Completing the square for a Morse-like well

(a) A particle on the line has H = −d²/dx² + V with V = (1/4)e^(−3x) − 2e^(−x) (ħ²/2m = 1). E₀ is its lowest energy. Bound E₀ from below by factorizing H, and from above by a trial state.
(b) As in (a), with V = (1/4)e^(−3x) − 6e^(−x).
(c) As in (a), with V = (1/4)e^(−3x) − 10e^(−x).

Bounds are rounded outwards (lower ones down, upper ones up). Gaps, and the percentages by which bounds miss, come from the rounded numbers as printed.

(a) Put y = e^(−x) > 0, so that y′ = −y and V = y³/4 − 2y.

For real W(x), integrating ‖ψ′ + Wψ‖² by parts gives H = A†A + U, with A = d/dx + W and U = V + W′ − W². As A†A ≥ 0, E₀ ≥ inf U, and a number lies under U if the difference can be written with no negative term.

With W = ay, U = y³/4 − a²y² − (a + 2)y, and inf U is largest near a = −0.306. For W = −y/2,
  W′ = y/2 and W² = y²/4
  U = y³/4 − y²/4 − 3y/2
  U + 25/12 = y³/4 − y²/4 − 3y/2 + 25/12 = (1/4)y(y − 2)² + (3/4)(y − 5/3)² ≥ 0
so E₀ ≥ −25/12 > −2.0834.

With W = by + a, U = y³/4 − b²y² − (2ab + b + 2)y − a², and inf U is largest near a = 0.976 and b = −0.904. For W = 19/20 − 9y/10,
  W′ = 9y/10 and W² = 81y²/100 − 171y/100 + 361/400
  U = y³/4 − 81y²/100 + 61y/100 − 361/400
  U + 49/50 = y³/4 − 81y²/100 + 61y/100 + 31/400 = (y − 5/3)²(y/4 + 83/5100) + (3/425)(y − 77/36)² ≥ 0
so E₀ ≥ −49/50 = −0.98.

Upper bound. The mean energy of any trial state is at least E₀. Take ψ = φ = y^(9/8) e^(−9y/8), so that ψ′/φ = 9y/8 − 9/8. Averaging over the normalized φ², ⟨yⁿ⁺¹⟩/⟨yⁿ⟩ = (4n + 9)/9, so ⟨y⟩ = 1, ⟨y²⟩ = 13/9 and ⟨y³⟩ = 221/81. Then
  kinetic = ⟨81y²/64 − 81y/32 + 81/64⟩ = 117/64 − 81/32 + 81/64 = 9/16
  potential = ⟨y³/4 − 2y⟩ = 221/324 − 2 = −427/324
and E₀ ≤ 9/16 − 427/324 = −979/1296 < −0.7554.

A more flexible state does better. Take ψ = (1 + y)φ with φ = y^(3/4) e^(−5y/4), so that ψ′/φ = 5y²/4 − y/2 − 3/4. Averaging over the normalized φ², ⟨yⁿ⁺¹⟩/⟨yⁿ⟩ = (2n + 3)/5, so ⟨y⟩ = 3/5, ⟨y²⟩ = 3/5, ⟨y³⟩ = 21/25, ⟨y⁴⟩ = 189/125 and ⟨y⁵⟩ = 2079/625. Then
  norm = ⟨y² + 2y + 1⟩ = 3/5 + 6/5 + 1 = 14/5
  kinetic = ⟨25y⁴/16 − 5y³/4 − 13y²/8 + 3y/4 + 9/16⟩ = 189/80 − 21/20 − 39/40 + 9/20 + 9/16 = 27/20
  potential = ⟨y⁵/4 + y⁴/2 − 7y³/4 − 4y² − 2y⟩ = 2079/2500 + 189/250 − 147/100 − 12/5 − 6/5 = −4353/1250
and E₀ ≤ (27/20 − 4353/1250)/(14/5) = −5331/7000 < −0.7615.

So −0.9800 ≤ E₀ ≤ −0.7615, a gap of 29% of the binding energy. Numerically (uncertified) E₀ ≈ −0.76423. On the same scale the lower bounds −2.0834 and −0.9800 miss it by 173% and 28%, and the upper bounds −0.7554 and −0.7615 by 1.2% and 0.36%. In the numerical state, and for the last W, ⟨A†A⟩ makes up 12% of E₀ + 49/50 and ⟨U + 49/50⟩ the other 88%.

(b) Put y = e^(−x) > 0, so that y′ = −y and V = y³/4 − 6y.

With W = ay, U = y³/4 − a²y² − (a + 6)y, and inf U is largest near a = −0.177. For W = −y/4,
  W′ = y/4 and W² = y²/16
  U = y³/4 − y²/16 − 23y/4
  U + 67/6 = y³/4 − y²/16 − 23y/4 + 67/6 = (y − 3)²(y/4 + 1/2) + (15/16)(y − 8/3)² ≥ 0
so E₀ ≥ −67/6 > −11.167.

With W = by + a, U = y³/4 − b²y² − (2ab + b + 6)y − a², and inf U is largest near a = 2.86 and b = −1.19. For W = 14/5 − 6y/5,
  W′ = 6y/5 and W² = 36y²/25 − 168y/25 + 196/25
  U = y³/4 − 36y²/25 + 48y/25 − 196/25
  U + 83/10 = y³/4 − 36y²/25 + 48y/25 + 23/50 = (y − 3)²(y/4 + 3/80) + (9/400)(y − 7/3)² ≥ 0
so E₀ ≥ −83/10 = −8.3.

Upper bound. Take ψ = φ = y^(7/2) e^(−3y/2), so that ψ′/φ = 3y/2 − 7/2. Averaging over the normalized φ², ⟨yⁿ⁺¹⟩/⟨yⁿ⟩ = (n + 7)/3, so ⟨y⟩ = 7/3, ⟨y²⟩ = 56/9 and ⟨y³⟩ = 56/3. Then
  kinetic = ⟨9y²/4 − 21y/2 + 49/4⟩ = 14 − 49/2 + 49/4 = 7/4
  potential = ⟨y³/4 − 6y⟩ = 14/3 − 14 = −28/3
and E₀ ≤ 7/4 − 28/3 = −91/12 < −7.583.

So −8.300 ≤ E₀ ≤ −7.583, a gap of 19% of the zero-point energy (3.72). Numerically (uncertified) E₀ ≈ −7.5968. On the same scale the lower bounds −11.167 and −8.300 miss it by 96% and 19%, and the upper by 0.37%. In the numerical state, and for the last W, ⟨A†A⟩ makes up 7% of E₀ + 83/10 and ⟨U + 83/10⟩ the other 93%.

(c) Put y = e^(−x) > 0, so that y′ = −y and V = y³/4 − 10y.

With W = ay, U = y³/4 − a²y² − (a + 10)y, and inf U is largest near a = −0.137. For W = −y/3,
  W′ = y/3 and W² = y²/9
  U = y³/4 − y²/9 − 29y/3
  U + 99/4 = y³/4 − y²/9 − 29y/3 + 99/4 = (y − 4)²(y/4 + 2/11) + (169/99)(y − 93/26)² ≥ 0
so E₀ ≥ −99/4 = −24.75.

With W = by + a, U = y³/4 − b²y² − (2ab + b + 10)y − a², and inf U is largest near a = 4.43 and b = −1.35. For W = 13/3 − 4y/3,
  W′ = 4y/3 and W² = 16y²/9 − 104y/9 + 169/9
  U = y³/4 − 16y²/9 + 26y/9 − 169/9
  U + 99/5 = y³/4 − 16y²/9 + 26y/9 + 46/45 = (1/4)y(y − 11/3)² + (1/18)(y − 17/4)² + 3/160 ≥ 0
so E₀ ≥ −99/5 = −19.8.

Upper bound. Take ψ = φ = y^(16/3) e^(−5y/3), so that ψ′/φ = 5y/3 − 16/3. Averaging over the normalized φ², ⟨yⁿ⁺¹⟩/⟨yⁿ⟩ = (3n + 32)/10, so ⟨y⟩ = 16/5, ⟨y²⟩ = 56/5 and ⟨y³⟩ = 1064/25. Then
  kinetic = ⟨25y²/9 − 160y/9 + 256/9⟩ = 280/9 − 512/9 + 256/9 = 8/3
  potential = ⟨y³/4 − 10y⟩ = 266/25 − 32 = −534/25
and E₀ ≤ 8/3 − 534/25 = −1402/75 < −18.693.

So −19.800 ≤ E₀ ≤ −18.693, a gap of 20% of the zero-point energy (5.64). Numerically (uncertified) E₀ ≈ −18.7053. On the same scale the lower bounds −24.750 and −19.800 miss it by 107% and 19%, and the upper by 0.22%. In the numerical state, and for the last W, ⟨A†A⟩ makes up 9% of E₀ + 99/5 and ⟨U + 99/5⟩ the other 91%.